Lattice gas on the body-centred tetragonal lattice, with a hard core, V₂, V₃, V₄ and V₅

The infinite body-centred tetragonal lattice consists of the integer points (x, y, z) with all three coordinates even or all odd, with metric R² = x² + y² + 3z². Each site has an occupation n = 0 or 1, and H = Σ V nᵢnⱼ, counting each pair once, with couplings labelled by symmetry class. No two particles may form a pair of class 1.

class | R² | example | pairs per site
1 | 4 | (0,0,0) to (2,0,0) | 2
2 | 5 | (0,0,0) to (1,1,1) | 4
3 | 8 | (0,0,0) to (2,2,0) | 2
4 | 12 | (0,0,0) to (0,0,2) | 1
5 | 13 | (0,0,0) to (3,1,1) | 8

Bound the least energy per site E₀ at each density θ from 0 to close packing, for (V₂, V₃, V₄, V₅) = (5, −3, 2, 1), (12, 5, −3, −5), (10, 5, 9, −2), (12, 3, 2, −5), (5, 3, 3, −3) and (20, 7, 11, −8).

With spatial averages θ = ⟨n⟩ and P = ⟨nᵢnⱼ⟩, the energy per site is E = 4V₂P₂ + 2V₃P₃ + V₄P₄ + 8V₅P₅. An inequality that holds in every state of a small cluster can be averaged over all the cluster's symmetry images. That makes it a linear constraint on these moments in any configuration, periodic or not. Below, a, b, c, … are the values on a cluster's sites, in order, and brackets give the classes of their pairs. Coexisting domains of two structures attain the chord between their points (θ, E). Kanamori's method proves a chord to be E₀ by writing E minus the chord as a sum of nonnegative terms.

For (5, −3, 2, 1), E = 20P₂ − 6P₃ + 2P₄ + 8P₅. A search of periodic cells suggests these structures, with moments (θ, P₂, P₃, P₄, P₅):
I: the empty lattice; (0, 0, 0, 0, 0); E = 0
II: particles only where x + y + z ≡ 0 mod 4 (4-site cell, space group I4/mmm); (1/4, 0, 1/4, 0, 0); E = −3/2
III: particles only where x + y + z ≡ 0, 1 mod 4 (4-site cell, space group I4₁/amd); (1/2, 1/4, 1/2, 0, 1/4); E = 4

On the right triangle a (−2,0,0), b (0,2,0), c (1,1,1) [bc in class 2; ab in 3; ac in 5], the integer N = a−b+c has ⟨N⟩ = θ and ⟨N²⟩ = 3θ − 2P₂ − 2P₃ + 2P₅, so N(N−1) ≥ 0 gives L₁ = θ − P₂ − P₃ + P₅ ≥ 0.
Chord I–II is exact, as E + 6θ = 6L₁ + 26P₂ + 2P₄ + 2P₅ ≥ 0.
On the tetrahedron a (0,0,0), b (1,−1,1), c (3,1,1), d (0,0,2) [ab, bd in 2; bc in 3; ad in 4; ac, cd in 5], N = a−b+c+d has ⟨N⟩ = 2θ and ⟨N²⟩ = 4θ − 4P₂ − 2P₃ + 2P₄ + 4P₅, so N(N−1) ≥ 0 gives L₂ = θ − 2P₂ − P₃ + P₄ + 2P₅ ≥ 0.
On the tetrahedron a (0,0,0), b (2,0,0), c (1,−1,1), d (1,1,1) [ab, cd excluded; ac, ad, bc, bd in 2], N = a+b+c+d has ⟨N⟩ = 4θ and ⟨N²⟩ = 4θ + 8P₂, so (N−1)(N−2) ≥ 0 gives L₃ = 1 − 4θ + 4P₂ ≥ 0.
Chord II–III is exact, as E − (22θ − 7) = 4L₁ + 2L₂ + 7L₃ ≥ 0.
On (0,0,0), (2,0,0) [excluded], L₄ = ⟨(1−a)(1−b)⟩ = 1 − 2θ ≥ 0.
Also 1/2 − θ = (1/2)L₄, so III is close-packed.

So at chemical potential μ the ground state has θ = 1/4 for −6 < μ < 22. A linear program at fixed θ also bounds E₀, starting from the range that the one-site moment leaves each term alone (Fréchet's inequalities). The table gives its bound at the θ of II and III as larger clusters are admitted, and the worst gap there, relative to |E| = 4 of III.

θ | 1/4 | 1/2 | gap
each term alone (Fréchet) | −3/2 | −3 | 175%
plus L on ≤ 2 sites | −3/2 | −3 | 175%
plus L on ≤ 3 sites | −3/2 | −3 | 175%
plus L on ≤ 4 sites | −3/2 | 4 | 0

For (12, 5, −3, −5), E = 48P₂ + 10P₃ − 3P₄ − 40P₅. The candidates are:
I: θ = 0, E = 0
IV: particles only where 2x + y ≡ 0 mod 5 (5-site cell, space group I4/m); (1/5, 0, 0, 1/5, 1/10); E = −23/5
V: particles only where 3x − y ≡ 0 mod 8 (4-site cell, space group Immm); (1/4, 0, 1/8, 1/4, 1/8); E = −9/2
VI: particles only where 2x + y ≡ 0, 1 mod 6 (6-site cell, space group Cmcm); (1/3, 1/12, 1/6, 1/3, 1/6); E = −2
VII: particles only where x − y ≡ 0 mod 4 (2-site cell, space group Cmmm); (1/2, 1/4, 1/2, 1/2, 1/4); E = 11/2

On (0,0,0), (0,0,2) [in class 4], L₅ = ⟨b(1−a)⟩ = θ − P₄ ≥ 0.
On (0,0,0), (0,2,0), (3,1,1) [ab excluded; ac, bc in 5], (a+b−c)(a+b−c−1) ≥ 0 gives L₆ = θ − 2P₅ ≥ 0.
Chord I–IV is exact, as E + 23θ = 3L₅ + 20L₆ + 48P₂ + 10P₃ ≥ 0.
On a (0,0,0), b (2,0,0), c (0,2,0), d (2,2,0), e (1,1,1) [ab, ac, bd, cd excluded; ae, be, ce, de in 2; ad, bc in 3], N = a+b+c+d+e has ⟨N⟩ = 5θ and ⟨N²⟩ = 5θ + 8P₂ + 4P₃, so (N−1)(N−2) ≥ 0 gives L₇ = 1 − 5θ + 4P₂ + 2P₃ ≥ 0.
Chord IV–V is exact, as E − (2θ − 5) = 3L₅ + 20L₆ + 5L₇ + 28P₂ ≥ 0.
Chord V–VI is exact, as E − (30θ − 12) = 7L₃ + 3L₅ + 20L₆ + 5L₇ ≥ 0.
On the square a (0,0,0), b (2,0,0), c (0,2,0), d (2,2,0) [ab, ac, bd, cd excluded; ad, bc in 3], N = a+b+c+d has ⟨N⟩ = 4θ and ⟨N²⟩ = 4θ + 4P₃, so (N−1)(N−2) ≥ 0 gives L₈ = 1 − 4θ + 2P₃ ≥ 0.
Chord VI–VII is exact, as E − (45θ − 17) = 12L₃ + 3L₅ + 20L₆ + 5L₈ ≥ 0.
So θ = 1/5 for −23 < μ < 2, θ = 1/4 for 2 < μ < 30 and θ = 1/3 for 30 < μ < 45. At θ = 1/2 the linear program's bound, with Fréchet's inequalities always kept, drops from 11/2 to −1/2 without L₃, −9/2 without L₆ and 3 without L₈. No other single L matters there.

For (10, 5, 9, −2), E = 40P₂ + 10P₃ + 9P₄ − 16P₅. The candidates are:
I: θ = 0, E = 0
VIII: particles only where x − 4y + z ≡ 0 mod 12 (6-site cell, space group P-1); (1/6, 0, 0, 0, 1/16); E = −1
IX: particles only where x + y + z ≡ 0 mod 3 (3-site cell, space group C2/m); (1/3, 1/12, 1/6, 0, 1/6); E = 7/3
III: θ = 1/2, E = 11

On a (2,0,0), b (0,2,0), c (−1,−1,1), d (1,−1,1), e (1,1,1), f (3,1,1), g (2,0,2), k (0,2,2), add these lines, whose means follow the arrows:
  b + c + k → 3θ
  af + fg − (be + ek) → 0, in class 2
  ce + df → 2P₃
  ag + bk → 2P₄
  −(ac + bc + bd + bf + cg + ck + dk + fk) → −8P₅
Over 128 allowed states the least sum is 0, so L₉ = 3θ + 2P₃ + 2P₄ − 8P₅ ≥ 0.
Chord I–VIII is exact, as E + 6θ = 2L₉ + 40P₂ + 6P₃ + 5P₄ ≥ 0.
On the octahedron a (1,1,−1), b (0,0,0), c (2,0,0), d (0,2,0), e (2,2,0), f (1,1,1) [bc, bd, ce, de excluded; ab, ac, ad, ae, bf, cf, df, ef in 2; be, cd in 3; af in 4], N = a+b+c+d+e+f has ⟨N⟩ = 6θ and ⟨N²⟩ = 6θ + 16P₂ + 4P₃ + 2P₄, so (N−1)(N−2) ≥ 0 gives L₁₀ = 1 − 6θ + 8P₂ + 2P₃ + P₄ ≥ 0.
On the sites of L₉, add:
  b + c + k → 3θ
  ae + af + eg + fg → 4P₂
  df − ce → 0, in class 3
  ag + bk → 2P₄
  −(ac + bc + bd + bf + cg + ck + dk + fk) → −8P₅
Over 128 allowed states the least sum is 0, so L₁₁ = 3θ + 4P₂ + 2P₄ − 8P₅ ≥ 0.
Chord VIII–IX is exact, as E − (20θ − 13/3) = (2/3)L₉ + (13/3)L₁₀ + (4/3)L₁₁ + (2/3)P₄ ≥ 0.
Chord IX–III is exact, as E − (52θ − 15) = 10L₃ + 8L₆ + 5L₈ + 9P₄ ≥ 0.
So θ = 1/6 for −6 < μ < 20 and θ = 1/3 for 20 < μ < 52. At θ = 1/2 the linear program's bound drops from 11 to 6 without L₃, 10 without L₆ and 17/2 without L₈. No other single L matters there.

For (12, 3, 2, −5), E = 48P₂ + 6P₃ + 2P₄ − 40P₅. The candidates are:
I: θ = 0, E = 0
IV: θ = 1/5, E = −18/5
V: θ = 1/4, E = −15/4
IX: θ = 1/3, E = −5/3
III: θ = 1/2, E = 5

On a (0,0,0), b (2,0,0), c (0,2,0), d (−1,−1,1), e (1,−1,1), f (−1,1,1), g (3,1,1), k (1,3,1), l (0,0,2), add:
  b + c + g + k → 4θ
  dl + el + fl → 3P₂
  gk → P₃
  al → P₄
  −(ag + ak + bd + bf + bk + cd + ce + cg + gl + kl) → −10P₅
Over 200 allowed states the least sum is 0, so L₁₂ = 4θ + 3P₂ + P₃ + P₄ − 10P₅ ≥ 0.
Chord I–IV is exact, as E + 18θ = 10L₆ + 2L₁₂ + 42P₂ + 4P₃ ≥ 0.
Chord IV–V is exact, as E − (−3θ − 3) = L₅ + 20L₆ + 3L₁₀ + 24P₂ ≥ 0.
Chord V–IX is exact, as E − (25θ − 10) = 7L₃ + 20L₆ + L₇ + 2L₁₀ ≥ 0.
Chord IX–III is exact, as E − (40θ − 15) = 12L₃ + 20L₆ + 3L₈ + 2P₄ ≥ 0.
So θ = 1/5 for −18 < μ < −3, θ = 1/4 for −3 < μ < 25 and θ = 1/3 for 25 < μ < 40. At θ = 1/2 the linear program's bound drops from 5 to −1 without L₃, 1 without L₆ and 7/2 without L₈. No other single L matters there.

For (5, 3, 3, −3), E = 20P₂ + 6P₃ + 3P₄ − 24P₅. The candidates are:
I: θ = 0, E = 0
IV: θ = 1/5, E = −9/5
IX: θ = 1/3, E = −4/3
III: θ = 1/2, E = 2

On a (2,0,0), b (0,2,0), c (−1,−1,1), d (1,−1,1), e (−1,1,1), f (3,1,1), g (1,3,1), k (3,3,1), l (2,0,2), m (0,2,2), add:
  a + b + c + k + l + m → 6θ
  de + df + eg + fg → 4P₃
  al + bm → 2P₄
  −(ac + ae + ag + ak + bc + bd + bf + bk + cl + cm + dm + el + fm + gl + kl + km) → −16P₅
Over 400 allowed states the least sum is 0, so L₁₃ = 3θ + 2P₃ + P₄ − 8P₅ ≥ 0.
Chord I–IV is exact, as E + 9θ = 3L₁₃ + 20P₂ ≥ 0.
Chord IV–IX is exact, as E − ((7/2)θ − 5/2) = 10L₆ + (5/2)L₁₀ + (1/2)L₁₃ ≥ 0.
Chord IX–III is exact, as E − (20θ − 8) = 5L₃ + 12L₆ + 3L₈ + 3P₄ ≥ 0.
So θ = 1/5 for −9 < μ < 7/2 and θ = 1/3 for 7/2 < μ < 20. At θ = 1/2 the linear program's bound drops from 2 to −1/2 without L₃, 1/2 without L₆ and 1/2 without L₈. No other single L matters there.

For (20, 7, 11, −8), E = 80P₂ + 14P₃ + 11P₄ − 64P₅. The candidates are:
I: θ = 0, E = 0
VIII: θ = 1/6, E = −4
IV: θ = 1/5, E = −21/5
V: θ = 1/4, E = −7/2
IX: θ = 1/3, E = −5/3
III: θ = 1/2, E = 11

Chord I–VIII is exact, as E + 24θ = L₁₁ + 7L₁₃ + 76P₂ + 2P₄ ≥ 0.
On a (1,−1,−1), b (−1,1,−1), c (−2,−2,0), d (0,−2,0), e (−2,0,0), f (0,0,0), g (2,0,0), k (0,2,0), l (2,2,0), m (1,−1,1), o (−1,1,1), add:
  2(a + b + c + l + m + o) → 12θ
  2(af + bf + fm + fo) + ad + ag + be + bk + dm + eo + gm + ko → 16P₂
  2(dg + ek) − 2(cf + fl) → 0, in class 3
  2(am + bo) → 4P₄
  −2(ac + ae + ak + al + bc + bd + bg + bl + cm + co + do + em + go + km + lm + lo) → −32P₅
Over 464 allowed states the least sum is 0, so L₁₄ = 3θ + 4P₂ + P₄ − 8P₅ ≥ 0.
Chord VIII–IV is exact, as E − (−6θ − 3) = 3L₁₀ + 4L₁₃ + 4L₁₄ + 40P₂ ≥ 0.
Chord IV–V is exact, as E − (14θ − 7) = 16L₆ + 7L₁₀ + 4L₁₄ + 8P₂ ≥ 0.
Chord V–IX is exact, as E − (22θ − 9) = 2L₃ + 16L₆ + 7L₁₀ + 4L₁₄ ≥ 0.
Chord IX–III is exact, as E − (76θ − 27) = 20L₃ + 32L₆ + 7L₈ + 11P₄ ≥ 0.
So θ = 1/6 for −24 < μ < −6, θ = 1/5 for −6 < μ < 14, θ = 1/4 for 14 < μ < 22 and θ = 1/3 for 22 < μ < 76. At θ = 1/2 the linear program's bound drops from 11 to 1 without L₃, 7 without L₆ and 15/2 without L₈. No other single L matters there.

The searches whose results were kept took 2 s.